How much charge puts LiH³⁺'s 3dδ level at −0.78125?

An electron in ℝ³ has H = −½Δ − λ(3/r_A + 1/r_B) in atomic units, with A and B fixed 0.8 apart. 3dδ is the lowest level with axial angular momentum 2. We enclose the coupling λ at which its energy is −0.78125.

Bounds are rounded outwards (lower ones down, upper ones up), and the denominator ⟨P·WP⟩ is rounded down. Gaps come from the printed bounds.

Put ξ = (r_A+r_B)/0.8, η = (r_B−r_A)/0.8 and ψ = (x+iy)²e^(−0.5ξ)P(ξ,η), with AB along z. Times 2r_Ar_B, the equation becomes LP = λWP, with W = 3.2ξ + 1.6η ≥ 1.6 and
LP = −(ξ²−1)(P_ξξ − P_ξ) − 6ξ(P_ξ − 0.5P) − (1−η²)(P_ηη − 0.25P) + 6ηP_η.
L is symmetric for the weight [(ξ²−1)(1−η²)]²e^(−ξ), under which ξ and η are independent, with ⟨ξ⟩ = 37/7, ⟨ξ²⟩ = 229/7, ⟨ξ³⟩ = 1633/7, ⟨ξ⁴⟩ = 13219/7, ⟨η²⟩ = 1/7, ⟨η⁴⟩ = 1/21, ⟨η⁶⟩ = 5/231 and ⟨η⁸⟩ = 5/429.

λ is the lowest eigenvalue of this problem, and Temple's bound needs a floor ρ under the second. The values of 1/λ are the eigenvalues of the attraction relative to −½Δ + 0.78125. For one charge Z they are (4/5)Z times 1/3 (once), 1/4, 1/5, …, from hydrogen's levels at m = 2. By Weyl's inequality, the sum's second is at most A's second plus B's first. So 1/λ₂ ≤ (12/5)(1/4) + (4/5)(1/3), and ρ = 15/13 will do. Adding the two top ones already gives λ ≥ 15/16.

L acts as
L(1) = 0.25 + 3ξ − 0.25η²,
L(η) = 6.25η + 3ξη − 0.25η³,
L(η²) = −2 + 14.25η² + 3ξη² − 0.25η⁴,
L(ξ) = −1 − 5.75ξ + 4ξ² − 0.25ξη²,
so P = 150 + ξ + 38η + 6η² has LP = 24.5 + 444.25ξ + 237.5η + 4ξ² + 114ξη + 48η² + 17.75ξη² − 9.5η³ − 1.5η⁴ and WP = 480ξ + 240η + 3.2ξ² + 123.2ξη + 60.8η² + 19.2ξη² + 9.6η³.
Then ⟨P·LP⟩/⟨P·WP⟩ ≈ 401002.9/423502.9, the mean, is between 0.94687 and 0.94688, so λ ≤ 0.94688. The residual f = LP − 0.95WP is
24.5 − 11.75ξ + 9.5η + 0.96ξ² − 3.04ξη − 9.76η² − 0.49ξη² − 18.62η³ − 1.5η⁴.
Averaged over η, f² is about 537.18 − 547.11ξ + 185.26ξ² − 22.694ξ³ + 0.92160ξ⁴, and its exact coefficients give ⟨f²⟩ ≤ 153. The variance is at most ⟨f²/W⟩/⟨P·WP⟩, and W ≥ 1.6 puts that under 153/(1.6×423502.9) ≤ 0.000226. Temple's bound, mean − variance/(ρ − mean), is λ ≥ 0.94687 − 0.000226/(15/13 − 0.94688) ≥ 0.9457.

Goerisch's device recovers what W ≥ 1.6 wastes: for any polynomial w, ⟨f²/W⟩ ≤ 2⟨fw⟩ − ⟨Ww²⟩ + ⟨(f−Ww)²⟩/1.6. From 95.7 at w = 0, the best w of degrees (0,1) in ξ and η gives 48.9 (λ ≥ 0.94631), (1,2) gives 19.0 (λ ≥ 0.94665), (1,4) gives 18.1 (λ ≥ 0.94666), (2,6) gives 11.0 (λ ≥ 0.94674) and (4,8) gives 8.23 (λ ≥ 0.94677).

At w = 0, dropping any term but the 150 from 150 + ξ + 38η + 6η² leaves [0.889, 0.951] without 38η, [0.9441, 0.9470] without 6η² and [0.9449, 0.9469] without ξ.

Lehmann's method maximizes Temple's bound over all P of given degrees in ξ and η, still with ρ = 15/13. The small w has the same degrees as P, and the large w, which the gap refers to, one more in ξ and two more in η. Each row raises whichever degree turns out to help more.
degrees | λ ≥ (small w) | λ ≥ (large w) | λ ≤ | gap/λ | time
(0,0) | 0.8890 | 0.9410 | 0.9502 | 0.97% | 2 ms
(0,1) | 0.94454 | 0.94645 | 0.94695 | 0.053% | 3 ms
(0,2) | 0.94623 | 0.94668 | 0.94690 | 0.023% | 5 ms
(1,2) | 0.946705 | 0.946800 | 0.946858 | 0.0061% | 10 ms
(2,2) | 0.946799 | 0.946833 | 0.946854 | 0.0022% | 20 ms
(3,2) | 0.9468242 | 0.9468444 | 0.9468530 | 0.00091% | 40 ms
(4,2) | 0.9468323 | 0.9468481 | 0.9468528 | 0.00050% | 60 ms
(4,3) | 0.9468474 | 0.9468498 | 0.9468526 | 0.00030% | 0.1 s
(5,3) | 0.9468503 | 0.9468513 | 0.9468525 | 0.00013% | 0.2 s

By scaling, charges 3 and 1 at the distance 0.8λ have the energy (−0.78125)/λ². By the virial theorem, distance times energy falls as they part, so LiH³⁺ at 0.8 has 3dδ below (−0.78125)/0.946853 ≤ −0.8251.